Grand potential of free fermions on the bilayer Lieb lattice with two types of bond at T = 1/2

The infinite bilayer Lieb lattice has sites A to F in each cell (r₁,r₂). With a bare letter meaning cell 0, the bonds of type 1 are the translates of A–B, A–C, A–C(−1,0), A–E, A–E(0,−1), B–D, B–D(−1,0), B–F and B–F(0,−1); those of type 2 are the translates of C–D and E–F. Spinless fermions hop with the one-particle matrix h, whose elements are −2 on type 1 and −1 on type 2, with site energies 1 on A, B and −1 on C, D, E, F measured from the chemical potential. With Boltzmann's constant 1, bound W = −1/6 − T ln 2 − Ω, where Ω is the grand potential per site.

Bounds are rounded outwards (lower ones down, upper ones up), and the gaps between them come from the printed numbers. The factor by which the site weights grow is rounded up to a multiple of 1/2.

Over h's eigenvalues ε, Ω = ⟨ε⟩/2 − T⟨ln 2cosh(ε/2T)⟩. So W is the mean of g(x) = (1/2) ln cosh(√x) over the spectrum of x = h². As a sum of T ln(1 + x/ν²) over Matsubara frequencies ν, g has derivatives of alternating sign. The absolute entries of h map the site weights (3, 3, 2, 2, 2, 2) to (25, 25, 16, 16, 16, 16), at most 17/2 times as much, so x ≤ 289/4.

Summing the squares in a row of hᵏ gives the diagonal of h²ᵏ.
At A and B, h²: 5×2² + 1² = 21; h⁴: 21² + 4×6² + 5×4² = 665; h⁶: 94² + 4×56² + 29² + 4×20² + 12×8² + 4×4² + 4×2² = 24669; h⁸: 665² + 4×282² + 4×204² + 168² + 12×48² + 8×32² + 4×16² + 4×12² = 992449.
At C, D, E and F, h²: 2×2² + 2×1² = 10; h⁴: 10² + 2×6² + 6×4² + 2² = 272; h⁶: 2×56² + 36² + 6×16² + 12² + 6×8² + 6×4² + 2×2² = 9736; h⁸: 2×282² + 272² + 6×148² + 6×48² + 40² + 2×32² + 20×16² + 2×12² = 387336.

For k = 0, 1, …, the moments mₖ = ⟨xᵏ⟩ begin 1, 41/3, 403, 44141/3, 1767121/3, 74599061/3, 1088934867, 147066893693/3. The means of (289/4 − x)xᵏ begin 703/12, 7013/12, 172837/12, 5688265/12, 212301725/12, 8491910225/12.

A Gauss, Radau or Lobatto rule replaces the spectrum by a few weighted nodes with the same moments up to order K, fixing none, one or both ends of x's range as nodes. The others are the roots of a polynomial that is orthogonal under the weight which vanishes at those ends. The rule integrates a Hermite interpolant of g, whose remainder has one sign, so rules with a node at 0 give lower bounds and the others upper bounds.
K = 1: Lobatto gives (703/867) g(0) + (164/867) g(289/4), so W ≥ 0.738.
   Gauss gives g(41/3), so W ≤ 1.503.
K = 2: Radau gives 0.5365 g(0) + 0.4635 g(1209/41), so W ≥ 1.097.
   Radau gives 0.9407 g(7013/703) + 0.059268 g(289/4) ≈ 1.1604 + 0.2313, so W ≤ 1.392.
K = 3: Lobatto gives 0.4826 g(0) + 0.49813 g(24.645) + 0.01924 g(289/4) ≈ 0 + 1.0638 + 0.0751, so W ≥ 1.138.
   Gauss, from the roots of 973x² − 41427x + 174050, gives 0.7301 g(4.726) + 0.2699 g(37.85) ≈ 0.545 + 0.737, so W ≤ 1.282.
K = 4: Radau, from the roots of 87025x² − 4771373x + 47005352, gives 0.358846 g(0) + 0.455037 g(12.875) + 0.186117 g(41.953) ≈ 0 + 0.659 + 0.538, so W ≥ 1.197.
   Radau, from the roots of x² − 38.5323x + 138.535, gives 0.6907 g(4.013) + 0.3035 g(34.52) + 0.005798 g(289/4) ≈ 0.459 + 0.786 + 0.023, so W ≤ 1.268.

Gaps are relative to the last row's midpoint, W ≈ 1.23, and some odd K are skipped.
K | W ≥ | W ≤ | gap/W
5 | 1.206 | 1.247 | 3.3%
6 | 1.219 | 1.243 | 2.0%
7 | 1.221 | 1.235 | 1.1%
8 | 1.2248 | 1.2325 | 0.63%
10 | 1.2262 | 1.2289 | 0.22%
12 | 1.22658 | 1.22738 | 0.065%
14 | 1.22669 | 1.22695 | 0.021%
16 | 1.226736 | 1.226824 | 0.0072%
18 | 1.226755 | 1.226788 | 0.0027%
20 | 1.226763 | 1.226776 | 0.0011%
These rules and 20 exact moments took 0.4 s. The high-temperature series begins 41/12 − 403/24 + 44141/270 − 30041057/15120 ≈ −1837, with growing terms. At K = 8, knowing only x ≤ 289/2 gives W ≤ 1.2334, and having no ceiling W ≤ 1.2341, which multiply the gap by 1.1 and 1.2.

Now reverse the hopping's sign on the bond B–F and its translates.
At A and B, h²: 5×2² + 1² = 21; h⁴: 21² + 3×6² + 5×4² + 2² = 633; h⁶: 86² + 3×56² + 48² + 29² + 2×20² + 12×8² + 6² + 6×4² + 3×2² = 21661.
At C and D, h²: 2×2² + 2×1² = 10; h⁴: 10² + 2×6² + 6×4² + 2² = 272; h⁶: 2×56² + 36² + 4×16² + 12² + 8×8² + 6×4² + 2×2² = 9352.
At E and F, h²: 2×2² + 2×1² = 10; h⁴: 10² + 6² + 6×4² + 2×2² = 240; h⁶: 56² + 48² + 20² + 2×16² + 12² + 10×8² + 6² + 6×4² + 2² = 7272.
The moments become 1, 41/3, 1145/3, 38285/3, 1380689/3, 51881461/3, …, first differing at m₂. With the same K for both models, it takes K = 8 to prove that this lowers Ω, by W ≥ 1.2348 against the old bound, W ≤ 1.2325.